TM gap above band 1 of a hexagonal photonic crystal of round rods, with plane group p3

Light in the plane of an infinite crystal obeys −∇²E = (2πν)² εE, for the field perpendicular to the plane, where ν is 1 over the vacuum wavelength. The cell is spanned by two unit vectors 120° apart. With centres in fractional coordinates, ε = 12 in discs of radius 0.11 centred at (13/30, 1/3), (2/3, 0.1) and (0.9, 17/30); ε = 12 in a disc of radius 0.05 centred at (1/3, 2/3); and ε = 1 elsewhere. Bound max ν₁(k) and min ν₂(k) over the Brillouin zone.

Bounds, including that on |k|, are rounded outwards (lower ones down, upper ones up). So are the percentages that bound gap/midgap, which come from the printed bounds on ν.

Wave vectors are listed in the reciprocal basis, so exp(2πi G·r) is periodic for integers G = (h, j), and |G|² = (4/3)[h² + hj + j²]. The discs fill f = 3×π×0.11²/(√3/2) ≈ 0.1317 and π×0.05²/(√3/2) ≈ 0.009069 of the cell. So ε has mean 2.548 and Fourier coefficients 11 × Σ f F S, where F = 2J₁(x)/x at x = 2π|G| × radius, and S is the mean of exp(−2πi G·r) over the centres. These are the first few, with each entry calculated from unrounded values:

G | G² | x | F | S | coefficient
(1, 0) | 4/3 | 0.80, 0.36 | 0.922, 0.984 | −0.202 + 0.349i, −0.5 − 0.866i | −0.318 + 0.381i
(1, 1) | 4 | 1.38, 0.63 | 0.779, 0.951 | −0.256 + 0.594i, 1 | −0.195 + 0.670i
(2, 0) | 16/3 | 1.60, 0.73 | 0.714, 0.936 | 0.159 + 0.276i, −0.5 + 0.866i | 0.118 + 0.366i
(1, 2) | 28/3 | 2.11, 0.96 | 0.537, 0.889 | 0.819 − 0.018i, −0.5 + 0.866i | 0.593 + 0.063i
(2, 1) | 28/3 | 2.11, 0.96 | 0.537, 0.889 | −0.425 − 0.700i, −0.5 − 0.866i | −0.375 − 0.622i
(3, 0) | 12 | 2.39, 1.09 | 0.436, 0.859 | 0.127, 1 | 0.166
(2, 2) | 16 | 2.76, 1.26 | 0.305, 0.815 | −0.348 + 0.274i, 1 | −0.072 + 0.121i

Write [g] for a function's matrix in the kept plane waves. Ritz's method, with [ε], gives upper bounds. By Cauchy–Schwarz, multiplication by a positive g is at least the operator that is [1/g]⁻¹ on those waves and 0 on the rest. Apply that to g = c − ε, with a constant c > 12. The omitted waves then decouple and see ε = c. So replacing [ε] by c − [1/g]⁻¹ gives lower bounds, so long as each omitted wave has |k + G|² ≥ cν².

For example, at k = (1/2, 0) keep the two waves with |k + G|² = 1/3, the next having 1. The better standing wave puts 0.1408 + 0.0452 of its square in the discs, so its Ritz value is ν² ≈ (1/3)/(0.1860×12 + 0.8140×1), and ν₁ ≤ 0.331. For ν = 0.242, c ≈ 17.08, and the replacement's larger eigenvalue is c − 1/(0.1860×0.19685 + 0.8140×0.062189) ≈ 5.617, at most |k|²/ν² ≈ 5.692. So ν₁ ≥ 0.242 there.

Symmetry and time reversal leave 1/6 of the zone, a triangle with corners Γ = (0, 0), K′ = (2/3, −1/3) and K = (1/3, 1/3). There |k| ≤ 0.667, so c = (least omitted |G| − 0.667)²/0.54², rounded down, serves up to ν = 0.54. Where a coarse search puts the edges:

waves | next G² | c | ν₁ at K′ | ν₂ at M = (1/2, 0) | time
13 | 16/3 | 9.25 | ≤ 0.347, no lower bound | ≤ 0.383, no lower bound | 6 ms
43 | 52/3 | 41.9 | [0.3303, 0.3377] | [0.3637, 0.3729] | 14 ms
121 | 48 | 134 | [0.3355, 0.3371] | [0.3702, 0.3718] | 73 ms
349 | 388/3 | 393 | [0.33661, 0.33689] | [0.37129, 0.37157] | 1.0 s

With 349 waves, the symmetry points and corners have:

k | vacuum ν² | ν₁ | ν₂
Γ | 0, 4/3 (×6) | [0.000, 0.001] | [0.501, 0.502]
M = (1/2, 0) | 1/3 (×2) | [0.311, 0.312] | [0.371, 0.372]
K′ | 4/9 (×3) | [0.336, 0.337] | [0.407, 0.408]

The quadratic form is convex in k. So on a triangle, the top Ritz value in the centre's lowest state is greatest at a corner, and bounds ν₁ from above. Five triangles give ν₁ ≤ 0.3774:

corners | its ν there
Γ, (1/3, −1/6), (1/6, 1/6) | 0.0155, 0.2061, 0.2061
(1/6, 1/6), (1/3, −1/6), (1/3, 1/12) | 0.2039, 0.2040, 0.2660
(1/6, 1/6), (1/3, 1/12), (1/4, 1/4) | 0.2064, 0.2635, 0.2955
(1/4, 1/4), (1/3, 1/12), K | 0.2939, 0.2705, 0.3659
(1/3, −1/6), K′, K | 0.2212, 0.3759, 0.3774

For ν₂, take the lower-bound form, replace it by its tangent in k at the centre, and add a large penalty, of rank one, on its own lowest state there. The least eigenvalue is then at most ν₂², and concave in k, so it's least at a corner. Five triangles give ν₂ ≥ 0.3419, as the worst cell keeps the better bound that the same test gave on a larger cell, from which it was cut:

corners | its ν there | bound kept from a larger cell
Γ, (1/3, −1/6), (1/6, 1/6) | 0.4958, 0.4465, 0.4465 | –
(1/6, 1/6), (1/3, −1/6), K | 0.4523, 0.4335, 0.3467 | –
(1/3, −1/6), (1/2, −1/4), (1/2, 0) | 0.4488, 0.4128, 0.3361 | 0.3419 on (1/3, −1/6), K′, (1/2, 0)
(1/3, −1/6), (1/2, 0), K | 0.4291, 0.3529, 0.3527 | –
(1/2, −1/4), K′, (1/2, 0) | 0.4084, 0.3898, 0.3470 | –

Now bisect the worst cell repeatedly, each half keeping its parent's bound if that is better.

triangles | max ν₁ ≤ | min ν₂ ≥ | gap/midgap ≥ | time
1 + 1 | 0.3930 | 0.3182 | not proved | 0.4 s
5 + 5 | 0.3774 | 0.3419 | not proved | 2.5 s
20 + 20 | 0.3401 | 0.3662 | 7.3% | 9.7 s
80 + 80 | 0.3369 | 0.3712 | 9.6% | 38 s

So 0.3369 < ν < 0.3712 has no TM mode. Conversely ν₁ ≥ 0.33661 at K′ and ν₂ ≤ 0.37157 at M = (1/2, 0), which encloses both edges and limits the ratio to 9.9%. Before rounding, the cutoff's uncertainty in those two levels makes up nearly all of the enclosures' combined width. Those two Ritz states hold 84% and 71% of their electric energy where ε = 12.

TE modes fill this gap: band 1 runs from 0 at Γ to above 0.539 at K′.

With 151 waves and other sizes:

radius | max ν₁ | min ν₂
0.095, 0.035 | [0.368, 0.371] | [0.403, 0.406]
0.105, 0.045 | [0.345, 0.348] | [0.380, 0.383]
0.115, 0.055 | [0.325, 0.328] | [0.359, 0.362]
0.125, 0.065 | [0.308, 0.310] | [0.340, 0.343]

Raising ε anywhere lowers every frequency, so 0.348 < ν < 0.359 stays free of TM modes even if each radius errs independently by up to 0.005.